Lehmann's bounds on three ¹A₁ levels of Li₂⁴⁺ beside two charges −1/2 (square, R = 0.8 bohr)

Two electrons move in the continuum around fixed point charges: Li(1), Li(2), X(1) and X(2) go round a square of side R, where R = 0.8. In atomic units Ĥ = h₁ + h₂ + 1/r₁₂, with h = −∇²/2 − 3/r_Li(1) − 3/r_Li(2) + (1/2)/r_X(1) + (1/2)/r_X(2). Energies omit the Coulomb energy among the centres, −2·(3/2)/0.8 + (1/4)/0.8 + 9/0.8 − 2·(3/2)/1.1314 ≈ 5.161. The point group is C2v, with Li(1) at (0, 0.40, 0.11), Li(2) at (0, −0.40, 0.11), X(1) at (0, −0.40, −0.69) and X(2) at (0, 0.40, −0.69). In the sector ¹A₁ (totally symmetric), the levels are E₀ ≤ E₁ ≤ …, with each multiplet counted once. Enclose the lowest few together.

Energy bounds are rounded outwards (lower ones and ρ down, upper ones up), and certified gaps are rounded up. Heights above E₀ and their percentages come from the printed bounds.

The states of h below −0.63 are counted by the eigenvalues above 1 of its Birman–Schwinger kernel. Expanding that in 2024 Sturmians, with a bound on the rest, shows that eigenvalue number 31 is at most 0.966, so there are only 30: 13×a₁ + 7×b₂ + 7×b₁ + 3×a₂. Gaussian orbitals |i⟩ approximate those, and 2×b₂ + a₂ + 3×a₁ + b₁ more allow for correlation. Bounds on their residuals prove h ≥ Σ eᵢ|i⟩⟨i| − 0.63(1 − P), where P projects on all 37. These are the main ones used below, with their radius about the centre of |charge|, their mean inverse distance from each kind of centre (which shows where they sit) and their e:

orbital | √⟨r²⟩ | ⟨1/r_Li(1)⟩ | ⟨1/r_X(1)⟩ | e
1a₁ | 0.589 | 2.31 | 1.06 | −8.051
1b₂ | 0.772 | 2.17 | 0.99 | −5.200
2a₁ | 1.36 | 0.99 | 0.75 | −2.790
3a₁ | 1.6 | 0.81 | 0.79 | −2.320
4a₁ | 2.0 | 0.68 | 0.59 | −1.548
5a₁ | 2.8 | 0.50 | 0.45 | −1.323
6a₁ | 2.7 | 0.47 | 0.50 | −1.271

Without repulsion a configuration has its bare energy, the sum of its e. A state with an electron outside P is only known to lie above −8.051 − 0.63 = −8.681, a ceiling on every bound from these orbitals. Bazley's projection restores part of the repulsion: by Cauchy–Schwarz, 1/r₁₂ is at least the operator that is (Q r₁₂ Q)⁻¹ on a set Q of configurations and 0 elsewhere, so that replacement lowers every level.

Alone in Q, a configuration is lifted by 1/⟨r₁₂⟩, which is less than its true ⟨1/r₁₂⟩, while the others stay at their bare energies. The lowest few are:

sector | configuration | bare | ⟨r₁₂⟩ | bare + 1/⟨r₁₂⟩ | ⟨1/r₁₂⟩
¹A₁ | (1a₁)² | −8.051 − 8.051 = −16.102 | 0.7357 | −14.74 | 1.79
¹A₁ | 1a₁ 2a₁ | −8.051 − 2.790 = −10.841 | 1.251 | −10.04 | 1.06
¹A₁ | (1b₂)² | −5.200 − 5.200 = −10.400 | 0.9590 | −9.36 | 1.50
¹A₁ | 1a₁ 3a₁ | −8.051 − 2.320 = −10.371 | 1.621 | −9.75 | 0.837
¹A₁ | 1a₁ 4a₁ | −8.051 − 1.548 = −9.599 | 1.880 | −9.07 | 0.679
¹A₁ | 1a₁ 5a₁ | −8.051 − 1.323 = −9.374 | 2.527 | −8.98 | 0.519
¹A₁ | 1a₁ 6a₁ | −8.051 − 1.271 = −9.322 | 2.596 | −8.94 | 0.482

That projection supplies a ρ ≤ Eₙ. Take the lowest n Ritz functions ψ of K correlated Gaussians, with upper bounds λ and residuals r = (Ĥ − λ)ψ. If their matrix of (Ĥ − x)(Ĥ − ρ) has k negative eigenvalues, then at least k levels lie between x and ρ, so Eₙ₋ₖ > x. That is Lehmann's bound. Even with half its kinetic energy, h is certified to stay above −12.9. So with T the electrons' kinetic energy and any s > 0, Ĥ + c ≥ (T + s)/2 for c = 25.8 + s/2. Dividing the product by Ĥ + c gives a weighted bound, in which (ρ + c)μ takes the place of ‖r‖² when x is near λ, for a certified μ ≥ 2⟨r|(T + s)⁻¹|r⟩. For comparison, "one by one" estimates the gap from applying that to single functions from the top down, each taking as its ρ the better of the result for the level above and Bazley's bound on it.

¹A₁ has 16·17/2 (a₁⊗a₁) + 9·10/2 (b₂⊗b₂) + 8·9/2 (b₁⊗b₁) + 4·5/2 (a₂⊗a₂) = 227 configurations. With Q made from the lowest orbitals:

orbitals | size of Q | E₀ ≥ | E₁ ≥ | E₂ ≥ | E₃ ≥
1 | 1 | −14.743 | −10.841 | −10.400 | −10.371
2 | 2 | −14.688 | −10.841 | −10.371 | −9.599
3 | 3 | −14.683 | −10.841 | −10.371 | −9.599
4 | 5 | −14.672 | −10.371 | −10.032 | −9.599
6 | 10 | −14.646 | −10.033 | −9.715 | −9.599
9 | 18 | −14.646 | −10.030 | −9.712 | −9.374
13 | 34 | −14.642 | −10.005 | −9.710 | −9.267
30 | 153 | −14.630 | −9.995 | −9.684 | −9.258
33 | 179 | −14.595 | −9.971 | −9.681 | −9.187
37 | 227 | −14.514 | −9.939 | −9.633 | −9.157

Take n = 3, ρ = −9.157, s = 5 and c = 28.3. In brackets is each Ritz value's gap to its weighted lower bound, with both rounded outwards:

K | λ₀ | λ₁ | λ₂ | seconds
12 | −14.340 (0.642) | −9.810 (4.196) | −9.532 (3.435) | 0.3
24 | −14.400 (0.103) | −9.872 (1.824) | −9.577 (1.305) | 0.8
48 | −14.409 (0.031) | −9.890 (0.473) | −9.597 (0.360) | 2.1
96 | −14.4124 (0.0054) | −9.896 (0.078) | −9.601 (0.123) | 6.9
192 | −14.41289 (0.00094) | −9.897 (0.014) | −9.602 (0.021) | 26
384 | −14.41296 (0.00016) | −9.8981 (0.0024) | −9.6026 (0.0037) | 110

At K = 384, the certified gaps compare with the estimates from the matrix's diagonal alone:

level | ‖r‖²/(ρ − λ) | unweighted gap | μ(ρ + c)/(ρ − λ) | weighted gap | one by one
E₀ | 0.842/5.25596 ≈ 0.16 | 0.17 | 4.03×10⁻⁵·19.143/5.25596 ≈ 0.00015 | 0.00016 | 0.00016
E₁ | 0.872/0.7411 ≈ 1.2 | 1.6 | 8.93×10⁻⁵·19.143/0.7411 ≈ 0.0023 | 0.0024 | 0.0057
E₂ | 0.841/0.4456 ≈ 1.9 | 1.5 | 8.36×10⁻⁵·19.143/0.4456 ≈ 0.0036 | 0.0037 | 0.0036

level | leading configurations (uncertified) | best enclosure | height above E₀
E₀ | (1a₁)² 98% | [−14.41312, −14.41296] | —
E₁ | 1a₁ 2a₁ 89% | [−9.9005, −9.8981] | [4.51246, 4.51502] (±0.028%)
E₂ | 1a₁ 3a₁ 89% | [−9.6063, −9.6026] | [4.80666, 4.81052] (±0.040%)